# Aronszajn's intermediate Hamiltonians, which keep a few squares of a positive perturbation: one C–C π bond and one C–H σ bond of acrolein with its H5–C1–C2–C3 dihedral at 20°

Acrolein (C₃H₄O, SMILES C=CC=O, with its heavy atoms numbered from the left), turned about its C1–C2 bond so that the dihedral H5–C1–C2–C3 is 20° (from 0°). Bond lengths in Å: C1–C2 1.33; C1–H5 1.08. We keep 4 electrons in 5 localized RHF/cc-pVDZ orbitals, and freeze the other 26. Filled in the mean field: 1 = σ(C1–H5), 2 = π(C1–C2). Empty: 3 = π*(C1–C2), 4 = σ*(C1–H5), 5 = outer σ(C1–H5). Outer orbitals lie beyond the valence shells. The exchange integrals (pq|pq) listed below are rounded up, to keep the repulsion positive.

H = Σ h_pq E_pq + ½ Σ (pq|rs) (E_pq E_rs − δ_qr E_ps), where E_pq = a†_p↑ a_q↑ + a†_p↓ a_q↓. It is defined by these rounded integrals, in millihartree, with h_pq = h_qp and (pq|rs) = (qp|rs) = (rs|pq). Any others are zero.
h11 = −2118, h22 = −1559, h33 = −1330, h44 = −1210, h55 = −761, h12 = −20, h13 = −8, h14 = −132, h15 = 208, h23 = −182, h24 = −3, h25 = −32, h34 = 23, h35 = 16, h45 = 63
(11|11) = 704, (11|22) = 357, (11|33) = 404, (11|44) = 644, (11|55) = 512, (22|22) = 438, (22|33) = 454, (22|44) = 356, (22|55) = 337, (33|33) = 502, (33|44) = 403, (33|55) = 359, (44|44) = 643, (44|55) = 475, (55|55) = 427
(12|12) = 16, (13|13) = 26, (14|14) = 154, (15|15) = 90, (23|23) = 130, (24|24) = 11, (25|25) = 24, (34|34) = 19, (35|35) = 15, (45|45) = 32
(11|12) = 2, (11|13) = 6, (11|14) = 7, (11|15) = −158, (11|23) = 107, (11|25) = 8, (11|34) = 2, (11|35) = −1, (11|45) = 6, (22|12) = 2, (22|13) = 1, (22|14) = 68, (22|15) = −20, (22|23) = −12, (22|24) = 2, (22|25) = 14, (22|34) = 2, (22|35) = 9, (22|45) = 15, (33|12) = 2, (33|13) = 2, (33|14) = 89, (33|15) = −35, (33|23) = 5, (33|24) = 1, (33|25) = 15, (33|34) = 3, (33|35) = 11, (33|45) = 11, (44|12) = 1, (44|13) = 4, (44|14) = −4, (44|15) = −125, (44|23) = 103, (44|25) = 11, (44|34) = 2, (44|35) = 3, (44|45) = 5, (55|12) = −1, (55|14) = 6, (55|15) = −82, (55|23) = 66, (55|24) = −1, (55|25) = 1, (55|35) = −5, (55|45) = 13
(12|13) = 19, (12|14) = −2, (12|15) = −3, (12|24) = 10, (12|25) = 10, (12|34) = 14, (12|35) = 7, (12|45) = 2, (13|14) = −1, (13|15) = −6, (13|23) = 1, (13|24) = 13, (13|25) = 12, (13|34) = 19, (13|35) = 8, (13|45) = 1, (14|15) = −1, (14|23) = 35, (14|25) = 7, (14|35) = 7, (14|45) = −27, (15|23) = −22, (15|25) = −3, (15|34) = −2, (15|35) = −1, (15|45) = −7, (23|25) = 5, (23|35) = 3, (23|45) = −4, (24|25) = 6, (24|34) = 13, (24|35) = 4, (24|45) = 1, (25|34) = 8, (25|35) = 14, (34|35) = 6

Proved bounds are rounded outwards, and the gaps between them come from the printed numbers. Means, estimates and other approximate numbers below are rounded one at a time, so a list of them can miss its exact total in the last digit, and one that shows as zero may just be small.

Let E be the lowest energy of 4 electrons in a singlet. The plan is to write H = B + V, where B's spectrum is known and V is positive, and then to keep just enough of V. We use the whole space to decide what to keep. But the proof needs V's action on only a few states, so it also works when there are infinitely many, provided that B has only finitely many levels, and no continuum, below E. Write n1 = E_11, T12 = E_12 + E_21 and so on.

## A trial state

H is small enough to diagonalize numerically, so we use the ground state and its energy to choose a short trial state, allowing up to nine configurations and 30 determinants in all. For an upper bound, mix these configurations, where |↑↓↑↓0⟩ means a†_1↑ a†_2↓ a†_3↑ a†_4↓ acting on the vacuum, and so on:
φ1 = |22000⟩
φ2 = |20200⟩
φ3 = |02020⟩
φ4 = |02002⟩
φ5 = |↑↑↓↓0⟩ − 2|↑↓↑↓0⟩ + |↑↓↓↑0⟩ + |↓↑↑↓0⟩ − 2|↓↑↓↑0⟩ + |↓↓↑↑0⟩
φ6 = 2|↑↑↓0↓⟩ − |↑↓↑0↓⟩ − |↑↓↓0↑⟩ − |↓↑↑0↓⟩ − |↓↑↓0↑⟩ + 2|↓↓↑0↑⟩
φ7 = |00220⟩
φ8 = |02200⟩
φ9 = |20002⟩
The determinant |22000⟩ has the energy −2·2118 − 2·1559 + 704 + 438 + 4·357 − 2·16 = −4816. By the Slater–Condon rules, the lower triangle of ⟨φi|H + 4816|φj⟩ is
φ1: 0
φ2: 130, 690
φ3: 154, 0, 1761
φ4: 90, 0, 32, 2341
φ5: 210, 126, 126, 0, 16074
φ6: −204, −132, 0, −132, 486, 18900
φ7: 0, 154, 130, 0, 210, 0, 2455
φ8: 26, 16, 19, 15, −84, −72, 11, 1534
φ9: 24, 15, 0, 16, 0, −72, 0, 0, 2057
Take ψ = 200 φ1 − 35 φ2 − 17 φ3 − 7 φ4 − 2 φ5 + 2 φ6 + 3 φ7 − 3 φ8 − 2 φ9. Then ⟨ψ|H + 4816|ψ⟩ = −1835185 and ⟨ψ|ψ⟩ = 41681, so E ≤ −4816 − 1835185/41681 ≤ −4860.0.

## Choosing the solvable part

Taking V to be the whole repulsion would leave a lowest energy of about −7660, which is far too low. So put only the repulsion of the density's fluctuation into V. That is ½ Σ (pq|rs) δE_pq δE_rs, with each δE measured from its mean in φ1, and an exact Cholesky factorization shows that it is a sum of squares. What it leaves of H is
−3712 − 491 n1 − 278.5 n2 + 40 n3 + 360.5 n4 + 643 n5 − 13 T12 + 2.5 T13 + 5.5 T14 − 23.5 T15 − 11.5 T23 + T24 + 4 T25 + 29 T34 + 29.5 T35 + 90.5 T45
Squaring a_p ± a_q and its adjoint bounds each ±T_pq by n_p + n_q, by 4 − n_p − n_q, and so by 2. Use the first if φ1 has fewer than two electrons in p and q, the second if it has more, and otherwise 2. Putting those squares into V too leaves
B = −3860 − 478 n1 − 265.5 n2 − 18.5 n3 + 241 n4 + 523 n5

From here on, measure energies from −4816, so that the upper bound from ψ is −44.0. With the occupations written in a row, the lowest of B's 50 singlet levels are
−531 for 22000, −284 for 21100, −71.5 for 12100, −37 for 20200, −24.5 for 21010, 175.5 for 11200
Each square that we keep will have rank one, so adding it to B can lift only one level past a given energy. So a tight bound needs a square for each level of B below E. If no level lies between E and the energy of ψ, that is three squares.

## Keeping one square

Since V = H − B is positive, the Cauchy–Schwarz inequality gives V ≥ V|ψ⟩⟨ψ|V/⟨ψ|V|ψ⟩. More generally, for several states u,
V ≥ Σ V|u_j⟩ (S⁻¹)_jk ⟨u_k|V, with S_jk = ⟨u_j|V|u_k⟩,
because the difference is (1 − R)† V (1 − R), for R = Σ |u_j⟩ (S⁻¹)_jk ⟨u_k|V. Call B plus the right-hand side H′. It acts on each u just as H does, so it is best to start with a good trial state.
For the normalized ψ, V has a mean of about 457, and Vψ has a length of about 490, with 95% of its weight on 22000 and 2.6% on 02020, leaving out any smaller parts.

The lowest levels of H′ are now about −284.0, −71.5 and −45.7. In its lowest state, the part of V that has been left out has a mean of about 742.9.

## The second square

Let w be the lowest state of H′, normalized, and V′ the part of V that is left out. Adding a state χ to the u raises the energy of w by ⟨χ|V′|w⟩²/⟨χ|V′|χ⟩, but the lowest level can't rise past the present second one. For each new square, we evaluate that formula for every configuration of up to six determinants that the u don't already span. The leading candidates are those in the top three, either by that formula or by their weight in w. Here are the leading candidates out of 50 configurations, with computed values.

|22000⟩: weight 0.000 in w, raises its energy by 1.2, new lowest level −283.7
|2↑↓00⟩ − |2↓↑00⟩: weight 1.000 in w, raises its energy by 742.9, new lowest level −71.6
|02020⟩: weight 0.000 in w, raises its energy by 0.0, new lowest level −284.0
|0↑↓20⟩ − |0↓↑20⟩: weight 0.000 in w, raises its energy by 22.2, new lowest level −271.5
|0↑↓02⟩ − |0↓↑02⟩: weight 0.000 in w, raises its energy by 7.7, new lowest level −279.1

Take χ1 = |2↑↓00⟩ − |2↓↑00⟩. For the normalized χ1, V has a mean of about 743, and Vχ1 has a length of about 776, with 92% of its weight on 21100 and 3.9% on 01120, leaving out any smaller parts.

The lowest levels of H′ are now about −71.6, −45.9 and −36.8. In its lowest state, the part of V that has been left out has a mean of about 664.7.

## The third square

|2↑0↓0⟩ − |2↓0↑0⟩: weight 0.000 in w, raises its energy by 0.3, new lowest level −71.6
|20200⟩: weight 0.000 in w, raises its energy by 0.0, new lowest level −71.6
|↑2↓00⟩ − |↓2↑00⟩: weight 0.999 in w, raises its energy by 664.6, new lowest level −45.9
|↑↓200⟩ − |↓↑200⟩: weight 0.000 in w, raises its energy by 19.4, new lowest level −67.0
|02↑0↓⟩ − |02↓0↑⟩: weight 0.000 in w, raises its energy by 18.7, new lowest level −62.3

Take χ2 = |↑2↓00⟩ − |↓2↑00⟩. For the normalized χ2, V has a mean of about 666, and Vχ2 has a length of about 701, with 90% of its weight on 12100, 3.5% on 02101, 2.9% on 11200 and 2.1% on 02110, leaving out any smaller parts.

The lowest levels of H′ are now about −45.9, −36.8 and −25.1. In its lowest state, the part of V that has been left out has a mean of about 10.3.
The lowest level is now within about 12% of the upper bound, which is our rule for stopping.

## Proving the bound

Completing squares in two different orders shows that the number of levels of H′ below L is the number of levels of B below L, less the number of negative eigenvalues of the Weinstein–Aronszajn matrix
W_jk = S_jk + ⟨u_j|V (B − L)⁻¹ V|u_k⟩.
Take L = −45.9, which has three levels of B below it. With the states as written, and not normalized, the lower triangle of W is about
ψ: −9642
χ1: 4872, −2823
χ2: 664, −851, −33045
Gaussian elimination in exact arithmetic, on the unrounded matrix, gives pivots of about −9642, −361 and −32264, of which three are negative. So H′ has no level below L, and E ≥ −4816 − 45.9 = −4861.9.

## Result

So −4861.9 ≤ E ≤ −4860.0 is proved for this Hamiltonian. The window is 1.9 millihartree wide, against the 44 by which the upper bound lies below the mean-field determinant. Diagonalizing in floating point gives E ≈ −4860.9, which isn't part of the proof.